Ising model on the 1/5-depleted square lattice, with J₁, J₁′, J₂′, J₃, J₃′ and h

The infinite 1/5-depleted square lattice consists of the integer points (x, y) with x + 2y not divisible by 5, with metric R² = x² + y². Each site has a spin σ = ±1, and H = Σ J σᵢσⱼ − Σ h σᵢ, counting each pair once, with couplings labelled by symmetry class.

class | R² | example | pairs per site
1 | 1 | (1,0) to (2,0) | 1
1′ | 1 | (0,1) to (1,1) | 1/2
2′ | 2 | (1,0) to (2,1), ends share 2 class-1 neighbours | 1/2
3 | 4 | (1,0) to (3,0), a site at its midpoint | 1
3′ | 4 | (−1,0) to (1,0), no site at its midpoint | 1/2

Bound the ground-state energy per site, E₀, for (J₁, J₁′, J₂′, J₃, J₃′, h) = (6, 5, −1, 1, 2, 11), (5, 4, 2, 1, 1, 13), (6, 5, −4, 1, 2, 18), (4, 1, −1, 3, 2, 12), (8, 3, 7, 7, 7, 19) and (4, 3, 3, −2, 1, 13).

With spatial averages M = ⟨σ⟩ and C = ⟨σᵢσⱼ⟩, the energy per site is E = J₁C₁ + (1/2)J₁′C₁′ + (1/2)J₂′C₂′ + J₃C₃ + (1/2)J₃′C₃′ − hM. An inequality that holds in every state of a small cluster can be averaged over all the cluster's symmetry images. That makes it a linear constraint on these moments in any configuration, periodic or not. Below, a, b, c, … are the values on a cluster's sites, in order, and brackets give the classes of their pairs. Each step adds a constraint that the last optimum violates, and minimizes E again. The steps were picked from a wider search, with the final certificate known.

For (6, 5, −1, 1, 2, 11), E = −11M + 6C₁ + (5/2)C₁′ − (1/2)C₂′ + C₃ + C₃′. Term by term, E ≥ −22 at the moments (M, C₁, C₁′, C₂′, C₃, C₃′) = (1, −1, −1, 1, −1, −1).
On the pair a (1,0), b (2,0) [in class 1], L₁ = ⟨(1−a)(1−b)⟩ = 1 − 2M + C₁ ≥ 0. It was −2 at the last optimum; now linear programming gives E ≥ −11 at (0, −1, −1, 1, −1, −1).
On the straight row a (1,0), b (2,0), c (3,0) [ab in class 1; bc in 1′; ac in 3], ⟨(a+b+c)²⟩ = 3 + 2C₁ + 2C₁′ + 2C₃ ≥ 1, as the sum is odd, so L₂ = 1 + C₁ + C₁′ + C₃ ≥ 0. It was −2; now E ≥ −10 at (1, 1, −1, 1, −1, −1).
On (−1,0), (1,0) [in class 3′], L₃ = ⟨(1−a)(1−b)⟩ = 1 − 2M + C₃′ ≥ 0. It was −2; now E ≥ −9 at (0, −1, −1, 1, 1, −1).
On the rectangle a (−1,1), b (1,1), c (1,0), d (−1,0) [bc in 1; da in 1′; ab in 3; cd in 3′], one of a = b, b ≠ c, c ≠ d, d ≠ a must fail. Their failure rates obey (1 − C₃)/2 + (1 + C₁)/2 + (1 + C₃′)/2 + (1 + C₁′)/2 ≥ 1, or L₄ = 2 + C₁ + C₁′ − C₃ + C₃′ ≥ 0. It was −2; now E ≥ −26/3 at (1/3, −1/3, −1, 1, 1/3, −1/3).
On (0,1), (1,1) [in class 1′], L₅ = ⟨(1−a)(1−b)⟩ = 1 − 2M + C₁′ ≥ 0. It was −2/3; now E ≥ −41/5 at (1/5, −3/5, −3/5, 1, 1/5, −3/5).
The certificate is E + 41/5 = (21/5)L₁ + (7/5)L₂ + (3/5)L₃ + (2/5)L₄ + (7/10)L₅ + (1/2)(1 − C₂′), in which no term is negative. From above, a search of periodic cells suggests σ = −1 only where 4x + 3y ≡ 1, 2, 3, 12, 13, 14, 19, 21 mod 25 (20-site cell). Per cell 16 of 20, 8 of 10, 0 of 10, 8 of 20 and 8 of 10 pairs are antiparallel, which matches the optimum, so E₀ = −41/5.
Relative to the ordering energy (a uniformly random configuration’s energy minus this one’s), 41/5, the gap went 168%, 34%, 22%, 9.8%, 5.7%, 0, and dropping one constraint reopens it to 83% (L₁), 34% (L₂), 3.7% (L₃), 9.8% (L₄) or 5.7% (L₅). For general couplings the multipliers are (3J₁ − J₁′ − J₃ − J₃′ + h)/5 on L₁, (2J₁ + J₁′ + 6J₃ + J₃′ − h)/10 on L₂, (4J₃ + 4J₃′ + h − 2J₁ − J₁′)/10 on L₃, (2J₁ + J₁′ − 4J₃ + J₃′ − h)/10 on L₄, (3J₁′ + 2h − 4J₁ − 2J₃ − 2J₃′)/10 on L₅ and −J₂′/2 on (1 − C₂′). Varying h alone, the proof holds for 15/2 ≤ h ≤ 15. Below 15/2 the structure is beaten by σ = −1 only where 2x − y ≡ 1, 4, 7, 8 mod 10 (8-site cell), with moments (0, −1, 0, 1, 0, −1). Above 15 it is beaten by σ = −1 only at (1,−1), (−1,0), (3,0), (0,1), (2,2), (0,3), with periods (4,−2), (2,4) (16-site cell), with moments (1/4, −1/2, −1/2, 1, 0, −1/2).

For (5, 4, 2, 1, 1, 13), E = −13M + 5C₁ + 2C₁′ + C₂′ + C₃ + (1/2)C₃′. With L₁ to L₅, E ≥ −17/2 at (1/2, 0, 0, −1, −1, 0).
On (1,0), (2,1) [in class 2′], L₆ = ⟨(1−a)(1−b)⟩ = 1 − 2M + C₂′ ≥ 0. It was −1; now E ≥ −15/2 at (1/2, 0, 0, 0, −1, 0).
On (1,0), (3,0) [in class 3], L₇ = ⟨(1−a)(1−b)⟩ = 1 − 2M + C₃ ≥ 0. It was −1, but (1/3, −1/3, −1/3, −1/3, −1/3, −1/3) still reaches −15/2.
On the square a (1,0), b (2,0), c (1,1), d (2,1) [ab, ac, bd, cd in 1; ad, bc in 2′], ⟨(a+b+c+d−1)²⟩ = 5 − 8M + 8C₁ + 4C₂′ ≥ 1, so L₈ = 1 − 2M + 2C₁ + C₂′ ≥ 0. It was −2/3; now E ≥ −41/6 at (1/3, −1/3, −1/3, 1/3, −1/3, −1/3).
The certificate is E + 41/6 = (8/3)L₁ + (1/3)L₂ + (1/2)L₃ + (5/3)L₅ + (2/3)L₇ + L₈. Take σ = −1 only where x + y ≡ 0 mod 3 (12-site cell). Per cell 8 of 12, 4 of 6, 2 of 6, 8 of 12 and 4 of 6 pairs are antiparallel, which matches the optimum, so E₀ = −41/6.
Relative to the ordering energy, 41/6, the gap went 24%, 9.8%, 9.8%, 0, and dropping one constraint reopens it to 24% (L₁), 9.8% (L₂), 4.9% (L₃), 24% (L₅), 9.8% (L₇) or 9.8% (L₈). The simpler choice of σ = −1 only where 2x − y ≡ 2 mod 5 (4-site cell) has moments (1/2, 0, 0, 0, 0, 0), so the certificate's nonzero term is L₂ = 1, and it lies (1/3)·1 = 1/3 above the lower bound.

For (6, 5, −4, 1, 2, 18), E = −18M + 6C₁ + (5/2)C₁′ − 2C₂′ + C₃ + C₃′. With L₁ to L₈, E ≥ −23/2 at (1/3, −1/3, −1/3, 1, −1/3, −1/3).
On (1,0), (0,1), (2,1) [ab in a further class 2, with R² = 2; ac in 2′; bc in 3], (b+c−a)² ≥ 1 gives 1 − C₂′ + C₃ − C₂ ≥ 0. On the square a (0,−1), b (−1,0), c (1,0), d (0,1) [ab, ac, bd, cd in 2; ad, bc in 3′], ⟨(a+b+c+d−1)²⟩ = 5 − 8M + 4C₃′ + 8C₂ ≥ 1, so 1 − 2M + C₃′ + 2C₂ ≥ 0. Adding these two with weights 2 and 1 cancels C₂ and leaves L₉ = 3 − 2M − 2C₂′ + 2C₃ + C₃′ ≥ 0. It was −2/3; now E ≥ −45/4 at (1/4, −1/2, −1/2, 1, 0, −1/2).
The certificate is E + 45/4 = (23/4)L₁ + (1/4)L₂ + (5/8)L₃ + (9/4)L₅ + (3/8)L₉ + (5/4)(1 − C₂′). Take σ = −1 only at (1,−1), (−1,0), (3,0), (0,1), (2,2), (0,3), with periods (4,−2), (2,4) (16-site cell). Per cell 12 of 16, 6 of 8, 0 of 8, 8 of 16 and 6 of 8 pairs are antiparallel, which matches the optimum, so E₀ = −45/4.
Relative to the ordering energy, 45/4, the gap went 2.2%, 0, and dropping one constraint reopens it to 38% (L₁), 0.74% (L₂), 2.2% (L₃), 29% (L₅) or 2.2% (L₉). For general couplings the multipliers are (2J₁ − J₁′ − J₃′ + h)/4 on L₁, (2J₁ + J₁′ + J₃′ − h)/4 on L₂, (2J₁ + J₁′ − 4J₃ + 5J₃′ − h)/8 on L₃, (J₁′ + h − 2J₁ − J₃′)/4 on L₅, (4J₃ + h − 2J₁ − J₁′ − J₃′)/8 on L₉ and (2J₁ + J₁′ − 2J₂′ − 4J₃ + J₃′ − h)/4 on (1 − C₂′). Varying J₃′ alone, the proof holds for 1 ≤ J₃′ ≤ 5. Below 1 the structure is beaten by σ = −1 only where 2x − y ≡ 1, 4 mod 10 (8-site cell), with moments (1/2, 0, 0, 1, 0, 0). Above 5 it is beaten by σ = −1 only where 4x + 3y ≡ 1, 2, 3, 12, 13, 14, 19, 21 mod 25 (20-site cell), with moments (1/5, −3/5, −3/5, 1, 1/5, −3/5).

For (4, 1, −1, 3, 2, 12), E = −12M + 4C₁ + (1/2)C₁′ − (1/2)C₂′ + 3C₃ + C₃′. With L₁ to L₉, E ≥ −29/4 at (1/4, −1/2, 0, 1/2, −1/2, −1/2).
The certificate is E + 29/4 = 3L₁ + (1/2)L₂ + (5/8)L₃ + (7/4)L₇ + (1/4)L₈ + (3/8)L₉. Take σ = −1 only where 2x − y ≡ 1, 4, 7, 12, 13, 18 mod 20 (16-site cell). Per cell 12 of 16, 4 of 8, 2 of 8, 12 of 16 and 6 of 8 pairs are antiparallel, which matches the optimum, so E₀ = −29/4.
Relative to the ordering energy, 29/4, dropping one constraint reopens the gap to 17% (L₁), 3.4% (L₂), 5.7% (L₃), 24% (L₇), 3.4% (L₈) or 10% (L₉). As C₃ = −1/2 − L₁ − (1/4)L₃ + (1/2)L₇ + (1/2)L₈ + (1/4)L₉, any configuration within ε of E₀ has −1/2 − (2/5)ε ≤ C₃ ≤ −1/2 + 2ε.

For (8, 3, 7, 7, 7, 19), E = −19M + 8C₁ + (3/2)C₁′ + (7/2)C₂′ + 7C₃ + (7/2)C₃′. With L₁ to L₉, E ≥ −14 at (0, 0, 0, −1, −1, −1).
On a (1,0), b (2,0), c (−1,1), d (0,1), e (1,1), f (2,1), g (0,2), k (2,2), add these lines, whose means follow the arrows:
  −(a + b + c + d + e + f + g + k) → −8M
  ab + ae + bf + cd + dg + ef → 6C₁
  de → C₁′
  2af + cg → 3C₂′
  bk + ce + df → 3C₃
  gk → C₃′
  ad − ek → 0, in class 2
Over 2⁸ states the least sum is −6, so L₁₀ = 6 − 8M + 6C₁ + C₁′ + 3C₂′ + 3C₃ + C₃′ ≥ 0. It was −1; now E ≥ −131/10 at (0, −2/5, 2/5, 0, −1, −1).
On a (−1,−1), b (1,−1), c (−1,0), d (1,0), e (−1,1), f (0,1), g (1,1), add:
  −(a + b + e + g) → −4M
  2dg + ac + ef → 4C₁
  ab + ae + bg + eg → 4C₃
  2cd → 2C₃′
  cg − bf → 0, in a further class 4, with R² = 5
Over 2⁷ states the least sum is −6, so L₁₁ = 3 − 2M + 2C₁ + 2C₃ + C₃′ ≥ 0. It was −4/5; now E ≥ −77/6 at (1/6, −1/3, 0, 0, −2/3, −2/3).
The certificate is E + 77/6 = (1/3)L₂ + 2L₃ + (5/2)L₇ + (7/6)L₁₀ + (1/3)L₁₁. Take σ = −1 only where 3x + y ≡ 1, 2, 6, 9, 13, 14, 18, 22, 23, 27 mod 30 (24-site cell). Per cell 16 of 24, 6 of 12, 6 of 12, 20 of 24 and 10 of 12 pairs are antiparallel, which matches the optimum, so E₀ = −77/6.
Relative to the ordering energy, 77/6, the gap went 9.1%, 2.1%, 0, and dropping one constraint reopens it to 2.6% (L₂), 10% (L₃), 18% (L₇), 9.1% (L₁₀) or 2.1% (L₁₁). For general couplings the multipliers are (2J₁ + 3J₁′ − 3J₂′ − 2J₃ − J₃′ + h)/6 on L₂, (J₁′ − J₂′ − 2J₃ + J₃′ + h)/4 on L₃, (h − J₂′ − J₃′)/2 on L₇, (2J₁ − 2J₂′ − 2J₃ − J₃′ + h)/2 on L₈, (3J₂′ + 2J₃ + J₃′ − 2J₁ − h)/6 on L₁₀ and (4J₁ − 3J₁′ − 3J₂′ + 2J₃ + J₃′ − h)/12 on L₁₁. Varying h alone, the proof holds for 19 ≤ h ≤ 23. Above 23 the structure is beaten by σ = −1 only where x − 3y ≡ 1, 2, 6, 9, 13, 14, 18, 22 mod 25 (20-site cell), with moments (1/5, −1/5, −1/5, −1/5, −3/5, −3/5).

For (4, 3, 3, −2, 1, 13), E = −13M + 4C₁ + (3/2)C₁′ + (3/2)C₂′ − 2C₃ + (1/2)C₃′. With L₁ to L₁₁, E ≥ −17/2 at (1/2, 0, 0, 0, 1, 0).
On a (−1,−1), b (0,−1), c (−1,0), d (1,0), e (−1,1), f (0,1), g (1,1), k (2,1), add:
  −(e + g) − 2(b + c + d + f) → −10M
  dg → C₁
  ab + ce + fg → 3C₁′
  4dk → 4C₂′
  −(ae + eg) − 4fk → −6C₃
  bf + cd → 2C₃′
  bc + bd + cf − 3df → 0, in class 2
Over 2⁸ states the least sum is −10, so L₁₂ = 10 − 10M + C₁ + 3C₁′ + 4C₂′ − 6C₃ + 2C₃′ ≥ 0. It was −1; now E ≥ −83/10 at (3/5, 1/5, 1/5, 1/5, 1, 1/5).
The certificate is E + 83/10 = (19/5)L₁ + (1/10)L₃ + (9/10)L₅ + (7/10)L₆ + (1/5)L₁₂ + (4/5)(1 − C₃). Take σ = −1 only where 4x + 3y ≡ 1, 7, 18, 24 mod 25 (20-site cell). Per cell 8 of 20, 4 of 10, 4 of 10, 0 of 20 and 4 of 10 pairs are antiparallel, which matches the optimum, so E₀ = −83/10.
Relative to the ordering energy, 83/10, the gap went 2.4%, 0, and dropping one constraint reopens it to 39% (L₁), 2.4% (L₃), 16% (L₅), 8.4% (L₆) or 2.4% (L₁₂). As C₁ = 1/5 + (4/5)L₁ − (2/5)L₃ − (3/5)L₅ − (4/5)L₆ + (1/5)L₁₂ − (6/5)(1 − C₃), any configuration within ε of E₀ has 1/5 − 4ε ≤ C₁ ≤ 1/5 + ε.

The searches whose results were kept took 0.9 s.